Traces of powers of H for six Pauli strings on four qubits

Each site has a spin ½ with Pauli matrices X, Y, Z, and a string is a product of these. From symmetries and four moments of the spectrum, bound the lowest eigenvalue E₀ of
  (a) H = X₂ − X₁X₂ + Y₁X₄ − Z₁Z₄ + X₂Z₄ + Z₂Z₃Y₄
  (b) H = 3X₂ + 2X₁X₂ + 3Y₁X₄ − Z₁Z₄ + 2X₂Z₄ + Z₂Z₃Y₄
  (c) H = −3X₂ − X₁X₂ + 2Y₁X₄ + 2Z₁Z₄ + 2X₂Z₄ − 2Z₂Z₃Y₄

Bounds are rounded outwards (lower ones down, upper ones up). Percentages come from the rounded numbers as printed.

(a) Let τ be the trace divided by 16, which picks out the constant term. Then τ(H) = 0 and τ(H²) = 1 + 1 + 1 + 1 + 1 + 1 = 6. The commuting pairs give
  2(X₂)(−X₁X₂) = −2X₁
  2(X₂)(Y₁X₄) = 2Y₁X₂X₄
  2(X₂)(−Z₁Z₄) = −2Z₁X₂Z₄
  2(X₂)(X₂Z₄) = 2Z₄
  2(−X₁X₂)(X₂Z₄) = −2X₁Z₄
  2(Y₁X₄)(−Z₁Z₄) = −2X₁Y₄
  2(−Z₁Z₄)(X₂Z₄) = −2Z₁X₂
  2(X₂Z₄)(Z₂Z₃Y₄) = −2Y₂Z₃X₄
so H² = 6 − 2X₁ + 2Y₁X₂X₄ − 2Z₁X₂Z₄ + 2Z₄ − 2X₁Z₄ − 2X₁Y₄ − 2Z₁X₂ − 2Y₂Z₃X₄. Pairing equal strings, τ(H³) = 0 and τ(H⁴) = 6² + 2² + 2² + 2² + 2² + 2² + 2² + 2² + 2² = 68.

By Samuelson's inequality, a value taken by a fraction w of a list is within √(variance·(1/w − 1)) of its mean. With w = 1/16, E₀ ≥ −√(6·15) = −3√10 ≥ −9.4869. But Z₃ and X₂X₃ commute with H and anticommute with each other, so every level is at least double. Then w = 1/8 and E₀ ≥ −√42 ≥ −6.4808.

The string X₁Y₂ anticommutes with every term, so −E₀ is a level of equal multiplicity, and E₀² fills at least 1/4 of the spectrum of H². For H², the variance is τ(H⁴) − τ(H²)². Here the mean is 6 and the variance is 68 − 36 = 32. So E₀² ≤ 6 + √(32·3) = 6 + 4√6, and E₀ ≥ −3.9747.

The best mixed state proportional to (H − b)² has as its energy the lower root of τ(H²)x² − τ(H³)x − τ(H²)². From 6x² − 36 = 0, E₀ ≤ −√6 ≤ −2.4494. To do better, take these blocks side by side (unnormalized, with Z = 1 on ↑):
  5|↑↑↑⟩ − i|↑↑↓⟩ − 5|↑↓↑⟩ − i|↑↓↓⟩ − 2|↓↑↑⟩ − i|↓↑↓⟩ + 2|↓↓↑⟩ + 2i|↓↓↓⟩ on sites 1, 2 and 4, with ⟨X₂⟩ = −12/13, ⟨X₁X₂⟩ = 38/65, ⟨Y₁X₄⟩ = −6/13, ⟨Z₁Z₄⟩ = 9/13, ⟨X₂Z₄⟩ = −56/65, ⟨Z₂Y₄⟩ = −24/65
  |↑⟩ on site 3, with ⟨Z₃⟩ = 1
A term's mean is the product of its parts' means in the blocks. This gives ⟨H⟩ = −12/13 − 38/65 − 6/13 − 9/13 − 56/65 − 24/65 = −253/65 ≤ −3.8923.

Hence −3.9747 ≤ E₀ ≤ −3.8923, a gap of 2.1% of the trial energy's depth below the spectrum's mean (at 0). Numerically (uncertified) E₀ ≈ −3.9048, so the lower bound has 85% of the slack.

(b) Here τ(H²) = 9 + 4 + 9 + 1 + 4 + 1 = 28. The commuting pairs give
  2(3X₂)(2X₁X₂) = 12X₁
  2(3X₂)(3Y₁X₄) = 18Y₁X₂X₄
  2(3X₂)(−Z₁Z₄) = −6Z₁X₂Z₄
  2(3X₂)(2X₂Z₄) = 12Z₄
  2(2X₁X₂)(2X₂Z₄) = 8X₁Z₄
  2(3Y₁X₄)(−Z₁Z₄) = −6X₁Y₄
  2(−Z₁Z₄)(2X₂Z₄) = −4Z₁X₂
  2(2X₂Z₄)(Z₂Z₃Y₄) = −4Y₂Z₃X₄
so H² = 28 + 12X₁ + 18Y₁X₂X₄ − 6Z₁X₂Z₄ + 12Z₄ + 8X₁Z₄ − 6X₁Y₄ − 4Z₁X₂ − 4Y₂Z₃X₄. Pairing equal strings, τ(H³) = 0 and τ(H⁴) = 28² + 12² + 18² + 6² + 12² + 8² + 6² + 4² + 4² = 1564.

With w = 1/16, E₀ ≥ −√(28·15) = −2√105 ≥ −20.4940. Again every level is at least double. Then w = 1/8 and E₀ ≥ −14.

The string X₁Y₂ anticommutes with every term, so E₀² fills at least 1/4 of the spectrum of H². Here the mean is 28 and the variance is 1564 − 784 = 780. So E₀² ≤ 28 + √(780·3) = 28 + 6√65, and E₀ ≥ −8.7392.

From 28x² − 784 = 0, E₀ ≤ −2√7 ≤ −5.2915. To do better, take these blocks side by side:
  6|↑↑↑⟩ − 6|↑↓↑⟩ − i|↑↓↓⟩ + 3|↓↑↑⟩ − 3i|↓↑↓⟩ − 3|↓↓↑⟩ + 2i|↓↓↓⟩ on sites 1, 2 and 4, with ⟨X₂⟩ = −51/52, ⟨X₁X₂⟩ = ⟨Y₁X₄⟩ = −33/52, ⟨Z₁Z₄⟩ = 33/52, ⟨X₂Z₄⟩ = −3/4, ⟨Z₂Y₄⟩ = −9/52
  |↑⟩ on site 3, with ⟨Z₃⟩ = 1
This gives ⟨H⟩ = 3·(−51/52) + 2·(−33/52) + 3·(−33/52) − 33/52 + 2·(−3/4) − 9/52 = −219/26 ≤ −8.4230.

Hence −8.7392 ≤ E₀ ≤ −8.4230, a gap of 3.8% of the trial energy's depth below the spectrum's mean (at 0). Numerically E₀ ≈ −8.4395, so the lower bound has 95% of the slack.

(c) Here τ(H²) = 9 + 1 + 4 + 4 + 4 + 4 = 26. The commuting pairs give
  2(−3X₂)(−X₁X₂) = 6X₁
  2(−3X₂)(2Y₁X₄) = −12Y₁X₂X₄
  2(−3X₂)(2Z₁Z₄) = −12Z₁X₂Z₄
  2(−3X₂)(2X₂Z₄) = −12Z₄
  2(−X₁X₂)(2X₂Z₄) = −4X₁Z₄
  2(2Y₁X₄)(2Z₁Z₄) = 8X₁Y₄
  2(2Z₁Z₄)(2X₂Z₄) = 8Z₁X₂
  2(2X₂Z₄)(−2Z₂Z₃Y₄) = 8Y₂Z₃X₄
so H² = 26 + 6X₁ − 12Y₁X₂X₄ − 12Z₁X₂Z₄ − 12Z₄ − 4X₁Z₄ + 8X₁Y₄ + 8Z₁X₂ + 8Y₂Z₃X₄. Pairing equal strings, τ(H³) = 0 and τ(H⁴) = 26² + 6² + 12² + 12² + 12² + 4² + 8² + 8² + 8² = 1352.

With w = 1/16, E₀ ≥ −√(26·15) = −√390 ≥ −19.7485. Again every level is at least double. Then w = 1/8 and E₀ ≥ −√182 ≥ −13.4908.

The string X₁Y₂ anticommutes with every term, so E₀² fills at least 1/4 of the spectrum of H². Here the mean is 26 and the variance is 1352 − 676 = 676. So E₀² ≤ 26 + √(676·3) = 26 + 26√3, and E₀ ≥ −8.4282.

From 26x² − 676 = 0, E₀ ≤ −√26 ≤ −5.0990. To do better, take these blocks side by side:
  −i|↑↑↑⟩ + 5|↑↑↓⟩ + i|↑↓↑⟩ + 5|↑↓↓⟩ − 2i|↓↑↑⟩ + |↓↑↓⟩ − 2i|↓↓↑⟩ + |↓↓↓⟩ on sites 1, 2 and 4, with ⟨X₂⟩ = 29/31, ⟨X₁X₂⟩ = ⟨Z₂Y₄⟩ = 10/31, ⟨Y₁X₄⟩ = −20/31, ⟨Z₁Z₄⟩ = −27/31, ⟨X₂Z₄⟩ = −23/31
  |↑⟩ on site 3, with ⟨Z₃⟩ = 1
This gives ⟨H⟩ = −3·(29/31) − 10/31 + 2·(−20/31) + 2·(−27/31) + 2·(−23/31) − 2·(10/31) = −257/31 ≤ −8.2903.

Hence −8.4282 ≤ E₀ ≤ −8.2903, a gap of 1.7% of the trial energy's depth below the spectrum's mean (at 0). Numerically E₀ ≈ −8.3126, so the lower bound has 84% of the slack.